Raising a lower bound a few operators at a time: one C–C π bond and one lone pair of the molecule C=C(O)S

The molecule C₂H₄OS (SMILES C=C(O)S, with its heavy atoms numbered from the left). Bond lengths in Å: C1–C2 1.33. We keep 4 electrons in 3 localized RHF/6-31G orbitals, and freeze the other 36. Filled in the mean field: 1 = p(O), 2 = π(C1–C2). Empty: 3 = π*(C1–C2).

Let a_p and b_p remove an up and a down electron from orbital p, and E_pq = a_p†a_q + b_p†b_q. Then H = Σ h_pq E_pq + ½ Σ (pq|rs) (E_pq E_rs − δ_qr E_ps) is defined by these rounded integrals, with h_pq = h_qp and (pq|rs) = (qp|rs) = (rs|pq). Any others are set to zero. That can drop small repulsion integrals, apart from their mean field, which we add to h. With that and the rounding, this H is only a model of the active space. Energies are in millihartree.
h11 = −1831, h22 = −1410, h33 = −1136, h12 = −103, h13 = −56, h23 = 121
(11|11) = 742, (11|22) = 272, (11|33) = 317, (22|22) = 463, (22|33) = 461, (33|33) = 486
(12|12) = 7, (13|13) = 34, (23|23) = 136
(11|12) = 11, (11|13) = 105, (11|23) = −61, (22|13) = −38, (22|23) = 2, (33|12) = 6, (33|13) = −32, (33|23) = −25
(12|23) = −27, (13|23) = −6

E₀ is the lowest energy of this finite-basis H for N↑ = 2 up and N↓ = 2 down electrons. Write u_p = a_p†a_p and d_p = b_p†b_p for the occupations. ⟨H⟩ is linear in the moments, the expectation values of normal-ordered products, which make up the reduced density matrices (RDMs). As H is real, we can take the state to be real, so that a product and its adjoint have the same moment. We also average every state over exchanging up and down, so that ⟨d1⟩ = ⟨u1⟩ and so on. Minimizing ⟨H⟩ over all values of the moments that meet a chosen set of necessary conditions is a semidefinite program, and gives a lower bound (the variational 2-RDM method, or bootstrap).

The N-representability conditions that we impose are:
- Sum rules: ⟨(N↑ − 2)X⟩ = ⟨(N↓ − 2)X⟩ = 0, where X is 1, a_p†a_q or b_p†b_q.
- Box bounds: a product of occupations has a moment between 0 and 1, and any other moment is within ±0.5.
- ⟨A†A⟩ ≥ 0 for each single operator A that is a product of one or two creators or annihilators.
- The square O†O has ⟨O†O⟩ ≥ 0 for every real combination O of the operators in a chosen basis, so that their moment matrix ⟨A†B⟩ is positive semidefinite. It has a block for each way of changing N↑ and N↓, up to exchanging them: a†a (with b†b and 1), a†b, aa, ba, a†a†, a†b†, a and a†. Complete blocks give the P (pair), Q (hole pair) and G (particle–hole) conditions. With only two holes, Q alone would already be exact.

This H is small enough to diagonalize, so we do that first. To make a trial state, we take the main kets of the exact lowest state, and optimize and round their amplitudes. This trial state, which we don't normalize, gives an upper bound. In its kets, pq creates the singlet pair a_p†b_q† + a_q†b_p†, and pp creates a_p†b_p†.
ψ = 500|11 22⟩ − 97|11 33⟩ − 13|12 33⟩ − 11|22 33⟩ − 7|11 23⟩
Its energy is U ≈ −4230.464, and its correlation energy, counted from its first ket, is 27. The orbitals hold 2.00, 1.93 and 0.08 electrons, each rounded separately. By the gap we mean U minus the lower bound, and by a gain or loss a rise or fall of the lower bound. We also solve with complete blocks beforehand, and use that bound and E₀ to judge our progress and decide when to stop.

We start with an empty basis. The bound is then −5412.

At each step we look for single operators or small groups that would rule out the current minimizer, and shortlist them, mainly by cheap estimates that use ψ. We try each candidate by solving again, and keep the one that raises the bound most per operator. Those that we show or work through are picked afterwards: the winner, and a sample that favours large gains and violations. Choices are made before rounding, and ties or very near ties are broken arbitrarily. Gains, losses and computed bounds follow from the rounded gaps, so a very small gain or loss shows as zero. Moments, matrix entries, weights and other diagnostics are each rounded from unrounded values, so they can disagree in the last digits, or show as zero when small. Numbers are computed in floating point unless they are called proved. Proved bounds are rounded outwards, and the windows between them come from the printed numbers, as do percentages. By the minimizer we mean the optimal moments, taken near their analytic centre if they aren't unique.

The dual solution is a certificate: it writes ⟨H⟩ as the bound plus nonnegative terms, such as weighted squares. A term's slack is its value in ψ, so the slacks add up to the gap and show where the bound, or ψ, falls short. In a tight certificate, an operator's square can therefore have a large weight only if the operator nearly annihilates ψ. A certificate's split into squares isn't unique, so squares that we quote in different places can come from different splits. In tables, O combines the new operators, and perhaps some already in the basis, so that its square has a negative average at the minimizer.

Step 1. The gap is 1182. We try 22 candidates, and show 7.
Terms with most slack, taking at most one from each block: 286(0.5 − ⟨d2a1†a3⟩) has 143; 286(0.5 + ⟨d1a1†a3⟩) has 143.
The off-diagonal moments that lower the minimizer's energy most, relative to ψ, are ⟨d1a1†a3⟩ = −0.5 (0.00 in ψ; coefficient 420 in ⟨H⟩, counting every term with this moment), ⟨a1†a2⟩ = 0.5 (0.01 in ψ; coefficient −412 in ⟨H⟩), ⟨a2†b3†b2a3⟩ = −0.5 (0.00 in ψ; coefficient 272 in ⟨H⟩) and ⟨d1a2†a3⟩ = 0.5 (−0.01 in ψ; coefficient −244 in ⟨H⟩).
add | O | ⟨O†O⟩ | in ψ | gain
u3, b1†b3 | u3 − b1†b3 | −1.0 | 0.04 | 131
a1†b1, a1†b2, a1†b3 | a1†b3 − 0.9 a1†b1 + 0.9 a1†b2 | −3.5 | <0.01 | 497
a1†b1, a1†b3 | a1†b1 − a1†b3 | −1.5 | <0.01 | 405
a1†b1, a1†b3, a2†b2 | a1†b1 − a1†b3 − 0.9 a2†b2 | −3.3 | <0.01 | 466
b3a2, b2a3 | b3a2 + b2a3 | −1.0 | <0.01 | 136
a1†b1†, a1†b3†, a3†b1† | a1†b1† + 0.9 a1†b3† + 0.9 a3†b1† | −3.5 | <0.01 | 439
a2†b1†, a2†b3† | a2†b1† − a2†b3† | −0.50 | <0.001 | 143
We keep a1†b1 and a1†b3. Since a1†b3 puts an electron into the nearly full p(O), it nearly annihilates ψ, and its square averages to only 0.0011 there. The new certificate has a1†b3 in the square of a1†b3 − 0.79 a1†b1, with weight 360.

Step 2. The gap is 777. We try 22 candidates, and show 9.
Terms with most slack: 272(0.5 + ⟨a2†b3†b2a3⟩) has 136; 272(0.5 + ⟨a2†b2†b3a3⟩) has 85.
(a) The minimizer has ⟨d1a2†a3⟩ = 0.5 (−0.01 in ψ; coefficient −244 in ⟨H⟩), ⟨a2†a3⟩ = −0.25 (−0.01 in ψ; coefficient 484 in ⟨H⟩), ⟨u2⟩ = 1, ⟨u3⟩ = 0, ⟨u1d2⟩ = 1 and ⟨u1d3⟩ = 0. For O = a1†b2 + a1†b3,
⟨O†O⟩ = [⟨u2⟩ − ⟨u1d2⟩] + [⟨u3⟩ − ⟨u1d3⟩] + 2[⟨a2†a3⟩ − ⟨d1a2†a3⟩] = 0.00 + 0.00 − 1.50 = −1.50, against less than 0.01 in ψ.
Adding a1†b2 would constrain ⟨a1†a2⟩ and ⟨d1a2†a3⟩, whose box-bound terms have slack 68 + 63 = 131. It gains 92.
(b) The minimizer has ⟨d1a2†a3⟩ = 0.5 (−0.01 in ψ; coefficient −244 in ⟨H⟩) and ⟨a2†a3⟩ = −0.25 (−0.01 in ψ; coefficient 484 in ⟨H⟩). For A = a1†b2, B = a1†b3, C = a2†b2 and D = a2†b3,
⟨A†A⟩ = ⟨u2⟩ − ⟨u1d2⟩ = 0
⟨A†B⟩ = ⟨a2†a3⟩ − ⟨d1a2†a3⟩ = −0.75, ⟨B†B⟩ = ⟨u3⟩ − ⟨u1d3⟩ = 0
⟨A†C⟩ = −⟨d2a1†a2⟩ = −0.5, ⟨B†C⟩ = −⟨a1†b2†b3a2⟩ = −0.5, ⟨C†C⟩ = ⟨u2⟩ − ⟨u2d2⟩ = 0
⟨A†D⟩ = −⟨a1†b3†b2a2⟩ = −0.5, ⟨B†D⟩ = −⟨d3a1†a2⟩ = −0.5, ⟨C†D⟩ = ⟨a2†a3⟩ − ⟨d2a2†a3⟩ = 0.25, ⟨D†D⟩ = ⟨u3⟩ − ⟨u2d3⟩ = 0
So O = A + B + 0.6C + 0.6D has ⟨O†O⟩ = −3.7, against 0.01 in ψ.
Adding a1†b2, a2†b2 and a2†b3 would constrain ⟨a1†a2⟩, ⟨d1a2†a3⟩, ⟨d2a2†a3⟩, ⟨a1†b3†b2a2⟩ and 4 more, whose box-bound terms have slack 68 + 63 + 62 + 54 + 93 = 340. They gain 419, and separately they gain 92, 61 and 10.
Gains from other candidates: a2†a3, d2 and b2†b3 → 195; a2†a3 and b2†b3 → 136; a1†b2 and a2†b2 → 165; a2†b2 → 61; a3†b1 → 33; a1†b2†, a2†b3† and a3†b2† → 202; a2†b1†, a2†b3† and a3†b2† → 202.
We keep a1†b2, a2†b2 and a2†b3.

Step 3. The gap is 358. We try 22 candidates, and show 8.
Terms with most slack: 272(0.5 + ⟨a2†b3†b2a3⟩) has 136; 272(0.5 + ⟨a2†b2†b3a3⟩) has 85.
(a) The minimizer has ⟨a1†b3†b1a3⟩ = −0.5 (0.00 in ψ; coefficient 68 in ⟨H⟩), ⟨u1⟩ = 1, ⟨u3⟩ = 0, ⟨u1d1⟩ = 1 and ⟨u3d3⟩ = 0. For O = a1†b1 − a3†b3,
⟨O†O⟩ = [⟨u1⟩ − ⟨u1d1⟩] + [⟨u3⟩ − ⟨u3d3⟩] + 2⟨a1†b3†b1a3⟩ = 0.00 + 0.00 − 1.00 = −1.00, against less than 0.01 in ψ.
Adding a3†b3 would constrain ⟨a2†b3†b2a3⟩, ⟨a1†b3†b1a3⟩, ⟨a1†b3†b2a3⟩ and ⟨d3a1†a3⟩, whose box-bound terms have slack 136 + 34 + 12 + 12 = 194. It gains 194.
(b) The minimizer has ⟨a1†b1†b2a2⟩ = −0.5 (0.00 in ψ; coefficient 14 in ⟨H⟩), ⟨u2⟩ = 1 and ⟨u1d2⟩ = 1. For O = a1†b2 − a2†b1,
⟨O†O⟩ = [⟨u2⟩ − ⟨u1d2⟩] + [⟨u1⟩ − ⟨u1d2⟩] + 2⟨a1†b1†b2a2⟩ = 0.00 + 0.00 − 1.00 = −1.00, against 0.05 in ψ.
Adding a2†b1 would constrain ⟨a1†b1†b2a2⟩, whose box-bound term has slack 7. It gains 19.
(c) The minimizer has ⟨a2†b2†b3a3⟩ = −0.5 (−0.19 in ψ; coefficient 272 in ⟨H⟩) and ⟨u2d2⟩ = 1. For O = b3a3 + 0.4 b2a2,
⟨O†O⟩ = ⟨u3d3⟩ + 0.16⟨u2d2⟩ + 0.8⟨a2†b2†b3a3⟩ = 0.00 + 0.16 − 0.40 = −0.24, against 0.043 in ψ.
Adding b2a2 and b3a3 would constrain ⟨a2†b2†b3a3⟩, whose box-bound term has slack 85. They gain 84.
Gains from other candidates: a2†a3 and b2†b3 → 136; b3a2 and b2a3 → 136; a1†b2† and a3†b2† → 12; a2†b1† and a2†b3† → 12; a2†b3† and a3†b2† → 136.
We keep a3†b3, which flips the spin in π*(C1–C2). The new certificate has a3†b3 in the square of a3†b3 − 0.83 a2†b2 − 0.21 a1†b1 + 0.07 a1†b2 + …, with weight 163, and its cross terms with a3†b3 supply all of the coefficient 272 of ⟨a2†b3†b2a3⟩ in ⟨H⟩.

Step 4. The gap is 163.5. We try 22 candidates, and show 11.
Terms with most slack: 272(0.5 + ⟨a2†b2†b3a3⟩) has 85; 68(0.5 + ⟨a1†b1†b3a3⟩) has 33.
(a) The minimizer has ⟨d2a2†a3⟩ = −0.5 (−0.01 in ψ; coefficient 8 in ⟨H⟩), ⟨a1†b2†b3a3⟩ = 0.5 (0.03 in ψ; coefficient −24 in ⟨H⟩), ⟨u2⟩ = 1, ⟨u3⟩ = 0, ⟨u1d3⟩ = 0, ⟨u2d2⟩ = 1, ⟨u2d3⟩ = 0 and ⟨a1†b2†b3a2⟩ = 0. For O = a1†b3 − a2†b2 + 0.7 a3†b2,
⟨O†O⟩ = [⟨u3⟩ − ⟨u1d3⟩] + [⟨u2⟩ − ⟨u2d2⟩] + 0.49[⟨u2⟩ − ⟨u2d3⟩] + 2⟨a1†b2†b3a2⟩ − 1.4⟨a1†b2†b3a3⟩ + 1.4⟨d2a2†a3⟩ = 0.00 + 0.00 + 0.49 + 0.00 − 0.70 − 0.70 = −0.91, against 0.42 in ψ.
Adding a3†b2 would constrain ⟨a2†b2†b3a3⟩, ⟨a1†b2†b3a3⟩, ⟨d2a2†a3⟩ and ⟨a2†a3⟩, whose box-bound terms have slack 85 + 11 + 1 + 0 = 97. It gains 121.0.
(b) The minimizer has ⟨a2†b2†b3a3⟩ = −0.5 (−0.19 in ψ; coefficient 272 in ⟨H⟩) and ⟨u3d3⟩ = 0. For O = a2†b2† + 0.4 a3†b3†,
⟨O†O⟩ = [1 − 2⟨u2⟩ + ⟨u2d2⟩] + 0.16[1 − 2⟨u3⟩ + ⟨u3d3⟩] + 0.8⟨a2†b2†b3a3⟩ = 0.00 + 0.16 − 0.40 = −0.24, against 0.041 in ψ.
Adding a2†b2† and a3†b3† would constrain ⟨a2†b2†b3a3⟩, whose box-bound term has slack 85. They gain 109.3.
(c) The minimizer has ⟨a1†b1†b2a2⟩ = −0.5 (0.00 in ψ; coefficient 14 in ⟨H⟩), ⟨u1⟩ = 1 and ⟨u1d2⟩ = 1. For O = a1†b2 − a2†b1,
⟨O†O⟩ = [⟨u2⟩ − ⟨u1d2⟩] + [⟨u1⟩ − ⟨u1d2⟩] + 2⟨a1†b1†b2a2⟩ = 0.00 + 0.00 − 1.00 = −1.00, against 0.05 in ψ.
Adding a2†b1 would constrain ⟨a1†b1†b2a2⟩, whose box-bound term has slack 7. It gains 7.0. The new minimizer satisfies this square mainly by moving ⟨a1†b1†b2a2⟩ from −0.5 to 0.
Gains from other candidates: u1, a2†a3 and b3†b2 → 87.7; a1†a3 and b3†b1 → 29.7; a2†a1 and b1†b2 → 7.0; a2†a3 and b3†b2 → 85.8; a3†a1, a3†a2 and b2†b3 → 97.4; a3†b1 → 43.5; b2a2 and b3a3 → 79.4; a1†b1† and a3†b3† → 33.0.
We keep a3†b2, which moves an electron from π(C1–C2) to π*(C1–C2) and flips its spin. To see why a2†b3 and a3†b2 go together, note that a2†b3|11 33⟩ = −a3†b2|11 22⟩. These kets have amplitudes −97 and 500 in ψ, so they cancel in a2†b3 − 0.19 a3†b2. Its square averages to 0.00067 in ψ, against 0.037 for a2†b3 alone. The new certificate has a3†b2 in the square of a2†b3 − 0.21 a3†b2 + 0.17 a1†b1 − 0.16 a3†b3 + …, with weight 639, and its cross terms with a3†b2 supply all of the coefficient 272 of ⟨a2†b2†b3a3⟩ in ⟨H⟩.

Step 5. The gap is 42.5. We try 22 candidates, and show 9.
Terms with most slack: 68(0.5 + ⟨a1†b1†b3a3⟩) has 33; 14(0.5 + ⟨a1†b1†b2a2⟩) has 7.
(a) The minimizer has ⟨a1†b1†b2a2⟩ = −0.5 (0.00 in ψ; coefficient 14 in ⟨H⟩), ⟨a1†b1†b3a3⟩ = −0.5 (−0.02 in ψ; coefficient 68 in ⟨H⟩), ⟨u1⟩ = 0.99, ⟨u2⟩ = 0.96, ⟨u3⟩ = 0.05, ⟨u1d1⟩ = 0.98, ⟨u2d2⟩ = 0.95, ⟨u3d3⟩ = 0.05 and ⟨a2†b2†b3a3⟩ = −0.20. For O = a1†b1† + 0.9 a2†b2† + 0.4 a3†b3†,
⟨O†O⟩ = [1 − 2⟨u1⟩ + ⟨u1d1⟩] + 0.81[1 − 2⟨u2⟩ + ⟨u2d2⟩] + 0.16[1 − 2⟨u3⟩ + ⟨u3d3⟩] + 1.8⟨a1†b1†b2a2⟩ + 0.8⟨a1†b1†b3a3⟩ + 0.72⟨a2†b2†b3a3⟩ = 0.00 + 0.02 + 0.15 − 0.90 − 0.40 − 0.14 = −1.27, against 0.04 in ψ.
Adding a1†b1†, a2†b2† and a3†b3† would constrain ⟨a1†b1†b3a3⟩ and ⟨a1†b1†b2a2⟩, whose box-bound terms have slack 32.6 + 7.1 = 39.7. They gain 40.4.
(b) The minimizer has ⟨u1d3⟩ = 0.04. For O = a1†b3 − 0.4 a3†b1,
⟨O†O⟩ = [⟨u3⟩ − ⟨u1d3⟩] + 0.16[⟨u1⟩ − ⟨u1d3⟩] + 0.8⟨a1†b1†b3a3⟩ = 0.01 + 0.15 − 0.40 = −0.24, against 0.14 in ψ.
Adding a3†b1 would constrain ⟨a1†b1†b3a3⟩, whose box-bound term has slack 32.6. It gains 32.9.
Gains from other candidates: a1†a3 and b3†b1 → 21.3; a3†a1 and b1†b3 → 21.3; a2†b1 → 8.2; b1a1, b2a2 and b3a3 → 31.1; b1a1 and b3a3 → 17.5; a1†b1† and a2†b2† → 7.0; a1†b1† and a3†b3† → 32.2.
We keep a3†b1, which moves an electron from p(O) to π*(C1–C2) and flips its spin.

Step 6. The gap is 9.61. We try 22 candidates, and show 7.
Terms with most slack: 14(0.5 + ⟨a1†b1†b2a2⟩) has 7.1; the square of a1†b3 − 0.65 a1†b1 + 0.33 a2†b2 − 0.27 a3†b3 + … with weight 425 has 1.9.
(a) The minimizer has ⟨a1†b1†b2a2⟩ = −0.5 (0.00 in ψ; coefficient 14 in ⟨H⟩), ⟨u1⟩ = 0.98, ⟨u2⟩ = 0.96 and ⟨u1u2⟩ = 0.94. For O = a2†a1 + b1†b2,
⟨O†O⟩ = [⟨u1⟩ − ⟨u1u2⟩] + [⟨u2⟩ − ⟨u1u2⟩] + 2⟨a1†b1†b2a2⟩ = 0.04 + 0.02 − 1.00 = −0.94, against 0.046 in ψ.
Adding a2†a1 and b1†b2 would constrain ⟨a1†b1†b2a2⟩, whose box-bound term has slack 7.1. They gain 6.59.
(b) The minimizer has ⟨u1d1⟩ = 0.96 and ⟨u2d2⟩ = 0.95. For O = a1†b1† + a2†b2†,
⟨O†O⟩ = [1 − 2⟨u1⟩ + ⟨u1d1⟩] + [1 − 2⟨u2⟩ + ⟨u2d2⟩] + 2⟨a1†b1†b2a2⟩ = 0.00 + 0.03 − 1.00 = −0.97, against 0.04 in ψ.
Adding a1†b1† and a2†b2† would constrain ⟨a1†b1†b2a2⟩, whose box-bound term has slack 7.1. They gain 7.00.
(c) The minimizer has ⟨u1d2⟩ = 0.95. For O = a1†b2 − a2†b1,
⟨O†O⟩ = [⟨u2⟩ − ⟨u1d2⟩] + [⟨u1⟩ − ⟨u1d2⟩] + 2⟨a1†b1†b2a2⟩ = 0.01 + 0.03 − 1.00 = −0.96, against 0.05 in ψ.
Adding a2†b1 would constrain ⟨a1†b1†b2a2⟩, whose box-bound term has slack 7.1. It gains 8.43.
Gains from other candidates: a1†a2 and b2†b1 → 6.59; b1a1, b2a2 and b3a3 → 2.45; a1†b3† and a2†b3† → 1.42; a3†b1† and a3†b2† → 1.42.
We keep a2†b1, which moves an electron from p(O) to π(C1–C2) and flips its spin.

If a square averages to −v at the minimizer, forcing it up to zero should raise the bound by about kv²/2, where k is its stiffness. A new operator often gains more than that, since it allows other squares too. One extra solve gives the stiffness of every square: 1/k = gᵀ(∇²Φ)⁻¹g, where g is the gradient of that average with respect to the independent moments, and Φ = −μ Σ log det is the interior-point solver's barrier, summed over the blocks and scalar inequalities, at the central path's point with μ = gap/200. These estimates can be a poor guide, so we leave them out at steps where box bounds account for much of the gap, and out of a step's table, or its set of worked examples, if that has an estimate far above the gap.

Step 7. The gap is 1.178. We try 22 candidates, and show 11.
(a) The minimizer has ⟨a1†b1†b3a3⟩ = −0.048 (−0.021 in ψ; coefficient 68 in ⟨H⟩) and ⟨a1†b1†b2a2⟩ = 0.000 (0.004 in ψ; coefficient 14 in ⟨H⟩). For A = a1†b1†, B = a2†b2† and C = a3†b3†,
⟨A†A⟩ = 1 − 2⟨u1⟩ + ⟨u1d1⟩ = 0
⟨A†B⟩ = ⟨a1†b1†b2a2⟩ = 0.000, ⟨B†B⟩ = 1 − 2⟨u2⟩ + ⟨u2d2⟩ = 0.034
⟨A†C⟩ = ⟨a1†b1†b3a3⟩ = −0.048, ⟨B†C⟩ = ⟨a2†b2†b3a3⟩ = −0.187, ⟨C†C⟩ = 1 − 2⟨u3⟩ + ⟨u3d3⟩ = 0.96
So O = A + B + 0.2C has ⟨O†O⟩ = −0.022, against 0.0002 in ψ.
Adding a1†b1†, a2†b2† and a3†b3† would give the enlarged matrix the lowest eigenvalue −0.012, whose eigenvector's square has stiffness 12000, which suggests a gain of 0.86. They gain 1.128.
(b) The minimizer has ⟨u3a1†a2⟩ = 0.0079 (0.0054 in ψ; coefficient 48 in ⟨H⟩), ⟨u2u3⟩ = 0.0040 (0.0011 in ψ), ⟨u2⟩ = 0.963, ⟨u3⟩ = 0.0415, ⟨u1u3⟩ = 0.0375, ⟨a1†b2†b3a3⟩ = 0.0255 and ⟨a2†b2†b3a3⟩ = −0.1875. For O = a2†a3 + 0.7 a1†a3 + 0.18 b3†b2,
⟨O†O⟩ = [⟨u3⟩ − ⟨u2u3⟩] + 0.49[⟨u3⟩ − ⟨u1u3⟩] + 0.0324[⟨u2⟩ − ⟨u2u3⟩] − 1.4⟨u3a1†a2⟩ + 0.36⟨a2†b2†b3a3⟩ + 0.252⟨a1†b2†b3a3⟩ = 0.03750 + 0.00196 + 0.03107 − 0.01106 − 0.06750 + 0.00643 = −0.00160, against 0.00032 in ψ.
Adding a1†a3, a2†a3 and b3†b2 would give eigenvalue −0.0010 and stiffness 370000, so we expect 0.19. They gain 0.139.
(c) The minimizer has ⟨u1d1⟩ = 0.992 (0.998 in ψ) and ⟨a1†b1†b3a2⟩ = 0.0026 (−0.0003 in ψ; coefficient 0 in ⟨H⟩). For A = a1†b1† and B = a2†b3†,
⟨A†A⟩ = 1 − 2⟨u1⟩ + ⟨u1d1⟩ = 0
⟨A†B⟩ = ⟨a1†b1†b3a2⟩ = 0.0026, ⟨B†B⟩ = 1 − ⟨u2⟩ − ⟨u3⟩ + ⟨u2d3⟩ = 0
So O = A − B has ⟨O†O⟩ = −0.0052, against 0.0012 in ψ.
Adding a1†b1† and a2†b3† would give eigenvalue −0.0026 and stiffness 44000, so we expect 0.15. They gain 0.153.
Gains from other candidates: a1†b1†, a2†b3† and a3†b3† → 1.160; a1†b1† and a3†b1† → 0.228; a1†b1† and a3†b2† → 0.153; a1†b1† and a3†b3† → 0.959; a1†b3† and a2†b3† → 0.206; a2†b2† and a2†b3† → 0.039; a2†b2† and a3†b3† → 0.940; a3†b1† and a3†b2† → 0.206.
We keep a1†b1† and a3†b3†. Note that a1†b1†|22 33⟩ = a3†b3†|11 22⟩. These kets have amplitudes −11 and 500 in ψ, so they cancel in a1†b1† + 0.022 a3†b3†. Its square averages to 0 in ψ, against 0.00047 for a1†b1† alone. The new certificate has a3†b3† in the square of a1†b1† + 0.023 a3†b3†, with weight 1053, and its cross terms with a3†b3† supply 49 of the coefficient 68 of ⟨a1†b1†b3a3⟩ in ⟨H⟩.

With 11 operators added, the bound is −4230.683 and the gap is 0.219. We stop here, because little is left to gain in this way.

To judge what completing one block would gain, we can add up kv²/2 over the negative eigenvectors that it would have at the last minimizer:
block | lowest eigenvalue | Σ kv²/2 | gain
a†a | −0.00053 | 0.21 | 0.088
aa | 0.0006 | 0 | 0.000
ba | 0.0005 | 0 | 0.000
a†a† | 0 | 0 | 0.000
a†b† | −0.0067 | 0.44 | 0.201
Completing every block, which gives all of P, Q and G, would leave a gap of 0.018. Adding the T1 and T2 conditions as well, ⟨O†O + OO†⟩ ≥ 0 for every cubic O, would leave 0.018.

To see which of the first 6 choices still matter, we take each out of the final basis in turn:
operators | gain when added | loss if removed now
a1†b1, a1†b3 | 405 | 295.7
a1†b2, a2†b2, a2†b3 | 419 | 567
a3†b3 | 194 | 182.6
a3†b2 | 121.0 | 109.3
a3†b1 | 32.9 | 1.379
a2†b1 | 8.43 | 7.55

Call an orbital full if it holds over 1.5 electrons in ψ, empty if under 0.5, and otherwise half-full. This is what the bound loses when a whole class of operators is taken out of the basis, leaving aside the constant and any linear operators:
takes electrons from | puts them into | operators | loss
full | full | 4 | 870
empty | full | 2 | 371
full | empty | 2 | 123.1
empty | empty | 1 | 182.6
– | full, full | 1 | 0.959
– | empty, empty | 1 | 0.959

For a proof in whole numbers, we take the conditions that we chose, and leave out operators or split blocks wherever that loses little. We then search for whole numbers near their sum-of-squares certificate for 20⟨H⟩, by lattice reduction and simulated annealing. Each Gram matrix Z below is given by its lower triangle. It is positive semidefinite, since in Gaussian elimination every pivot is positive, and so Σ Z_AB ⟨A†B⟩ ≥ 0.

a2†b3: 14286
a3†b3: −936 10726
a1†b3: 1753 423 8972
a1†b1: 183 −680 −5292 7650
a2†b2: −1957 −2720 1127 −140 3560
a1†b2: 1227 −123 879 784 2431 2964
a3†b2: −2720 394 −102 −183 335 −235 528
a2†b1: 810 363 −33 697 −510 −140 −147 208
a3†b1: 342 −88 −175 147 −47 33 −72 19 14
Pivots: 14286, 10665, 8730, 4411, 2182, 61, 0.02, 0.11, 0.01

a1†b1†: 21258
a3†b3†: 505 12
Pivots: 21258, 0.003

Sum rules: (N↑ − 2)(−31672 + 4460 u1 + 960 a1†a2 − 880 a1†a3 + 6140 u2 − 4880 a2†a3 + 6860 u3 + 1232 d1 + 3842 b1†b2 − 1890 b1†b3 + 12820 d2 − 3084 b2†b3 + 20434 d3)
Subtract the averages of all these from 20⟨H⟩. For example, these coefficients of 20⟨H⟩ split as follows:
⟨a1†a2⟩: −8240 = 404 (a†b) − 8644 (sum rules)
⟨a2†a3⟩: 9680 = −1368 (a†b) + 11048 (sum rules)
⟨u1a2†a3⟩: −4880 = −4880 (sum rules)
⟨d1a2†a3⟩: −4880 = −1796 (a†b) − 3084 (sum rules)
⟨a2†b2†b3a3⟩: 5440 = 5440 (a†b)
Every moment cancels, and the remainder is −84614.
So E₀ ≥ −84614/20. The computed bound was −4230.683, so this shorter proof gives up 0.017.

With the trial state, we have proved −4230.700 ≤ E₀ ≤ −4230.463, a window of 0.237, or 0.88% of ψ's correlation energy. Our earlier diagonalization gave E₀ ≈ −4230.481, so the lower bound is off by 0.219 and the upper by 0.018.